Completing the square for a linear rotor in an axial field

(a) A linear rotor has H = L² + V with V = −4 cos θ + cos³θ, in units of its rotational constant. E₀ is its lowest energy with L_z = 2. Bound E₀ from below by factorizing H, and from above by a trial state.
(b) As in (a), with V = −4 cos θ + 2 cos³θ.

Bounds are rounded outwards (lower ones down, upper ones up). Gaps, and the percentages by which bounds miss, come from the rounded numbers as printed.

(a) Writing ψ = f(θ) sin²θ e^(2iϕ) turns H into −∇² + V on f, where ∇²f = f″ + 5f′ cot θ, with weight sin⁵θ, and V gains the constant 6. With c = cos θ ∈ [−1, 1] and the constant 6 included, V = c³ − 4c + 6.

For real W(θ), integrating ‖f′ + Wf‖² by parts gives H = A†A + U, with A = d/dθ + W and U = V + div W − W², where div W = W′ + 5W cot θ. As A†A ≥ 0, E₀ ≥ inf U, and a number lies under U if the difference can be written with no negative term.

With W = a sin θ, U = c³ + a²c² + (6a − 4)c + 6 − a², and inf U is largest near a = 0.574. For W = (9/16) sin θ,
  div W = 27c/8 and W² = 81/256 − 81c²/256
  U = c³ + 81c²/256 − 5c/8 + 1455/256
  U − 5673/1024 = c³ + 81c²/256 − 5c/8 + 147/1024 = (c − 3/8)²(c + 49/48) + 35c²/768 ≥ 0
so E₀ ≥ 5673/1024 > 5.5400.

Upper bound. The mean energy of any trial state is at least E₀. Take f = 1 + 3c/5, so that f′ = −(3/5) sin θ. Averaging over the normalized measure, ⟨cⁿ⁺²⟩/⟨cⁿ⟩ = (n + 1)/(n + 7) and odd moments vanish, so ⟨c²⟩ = 1/7 and ⟨c⁴⟩ = 1/21. Then
  norm = ⟨9c²/25 + 6c/5 + 1⟩ = 9/175 + 1 = 184/175
  kinetic = ⟨−9c²/25 + 9/25⟩ = −9/175 + 9/25 = 54/175
  potential = ⟨9c⁵/25 + 6c⁴/5 − 11c³/25 − 66c²/25 + 16c/5 + 6⟩ = 2/35 − 66/175 + 6 = 142/25
and E₀ ≤ (54/175 + 142/25)/(184/175) = 131/23 < 5.6957.

A more flexible state does better. Take f = 1 + 3c/5 + c²/5, so that f′ = (−2c/5 − 3/5) sin θ. With ⟨c⁶⟩ = 5/231 as well,
  norm = ⟨c⁴/25 + 6c³/25 + 19c²/25 + 6c/5 + 1⟩ = 1/525 + 19/175 + 1 = 583/525
  kinetic = ⟨−4c⁴/25 − 12c³/25 − c²/5 + 12c/25 + 9/25⟩ = −4/525 − 1/35 + 9/25 = 34/105
  potential = ⟨c⁷/25 + 6c⁶/25 + 3c⁵/5 + 12c⁴/25 − 3c³/5 − 6c²/25 + 16c/5 + 6⟩ = 2/385 + 4/175 − 6/175 + 6 = 11538/1925
and E₀ ≤ (34/105 + 11538/1925)/(583/525) = 36484/6413 < 5.6891.

So 5.5400 ≤ E₀ ≤ 5.6891, a gap of 1.7% of the height above the bottom of the well (8.69). Numerically (uncertified) E₀ ≈ 5.68779. On the same scale the lower bound misses it by 1.7%, and the upper bounds 5.6957 and 5.6891 by 0.091% and 0.015%. In the numerical state, ⟨A†A⟩ makes up 1% of E₀ − 5673/1024 and ⟨U − 5673/1024⟩ the other 99%.

(b) With c = cos θ ∈ [−1, 1] and the constant 6 included, V = 2c³ − 4c + 6.

With W = a sin θ, U = 2c³ + a²c² + (6a − 4)c + 6 − a², and inf U is largest near a = 0.433. For W = (5/12) sin θ,
  div W = 5c/2 and W² = 25/144 − 25c²/144
  U = 2c³ + 25c²/144 − 3c/2 + 839/144
  U − 767/144 = 2c³ + 25c²/144 − 3c/2 + 1/2 = 2(c − 1/2)²(c + 1) + 25c²/144 ≥ 0
so E₀ ≥ 767/144 > 5.3263.

With W = (bc² + a) sin θ, U = b²c⁶ + (2ab − b²)c⁴ + (8b + 2)c³ + (a² − 2ab)c² + (6a − 2b − 4)c + 6 − a², and inf U is largest near a = 0.552 and b = −0.271. For W = (14/25 − 7c²/25) sin θ,
  div W = 98c/25 − 56c³/25 and W² = −49c⁶/625 + 49c⁴/125 − 392c²/625 + 196/625
  U = 49c⁶/625 − 49c⁴/125 − 6c³/25 + 392c²/625 − 2c/25 + 3554/625
  U − 142/25 = (1 − c)[(529/2500)(c − 4/23)² + c²(c + 1)[(49/625)(c + 1)(1 − c) + 147/625] + 71c²/2500] ≥ 0
so E₀ ≥ 142/25 = 5.68.

Upper bound. Take f = 1 + c/2, so that f′ = −(1/2) sin θ. Averaging over the normalized measure, ⟨cⁿ⁺²⟩/⟨cⁿ⟩ = (n + 1)/(n + 7) and odd moments vanish, so ⟨c²⟩ = 1/7 and ⟨c⁴⟩ = 1/21. Then
  norm = ⟨c²/4 + c + 1⟩ = 1/28 + 1 = 29/28
  kinetic = ⟨−c²/4 + 1/4⟩ = −1/28 + 1/4 = 3/14
  potential = ⟨c⁵/2 + 2c⁴ + c³ − 5c²/2 + 2c + 6⟩ = 2/21 − 5/14 + 6 = 241/42
and E₀ ≤ (3/14 + 241/42)/(29/28) = 500/87 < 5.7472.

A more flexible state does better. Take f = 1 + 11c/20 + c²/10, so that f′ = (−c/5 − 11/20) sin θ. With ⟨c⁶⟩ = 5/231 as well,
  norm = ⟨c⁴/100 + 11c³/100 + 201c²/400 + 11c/10 + 1⟩ = 1/2100 + 201/2800 + 1 = 9007/8400
  kinetic = ⟨−c⁴/25 − 11c³/50 − 21c²/80 + 11c/50 + 121/400⟩ = −1/525 − 3/80 + 121/400 = 221/840
  potential = ⟨c⁷/50 + 11c⁶/50 + 193c⁵/200 + 91c⁴/50 + 13c³/20 − 277c²/200 + 13c/5 + 6⟩ = 1/210 + 13/150 − 277/1400 + 6 = 8251/1400
and E₀ ≤ (221/840 + 8251/1400)/(9007/8400) = 51716/9007 < 5.7418.

So 5.6800 ≤ E₀ ≤ 5.7418, a gap of 0.78% of the height above the bottom of the well (7.92). Numerically (uncertified) E₀ ≈ 5.74099. On the same scale the lower bounds 5.3263 and 5.6800 miss it by 5.2% and 0.77%, and the upper bounds 5.7472 and 5.7418 by 0.078% and 0.010%. In the numerical state, and for the last W, ⟨A†A⟩ makes up 1% of E₀ − 142/25 and ⟨U − 142/25⟩ the other 99%.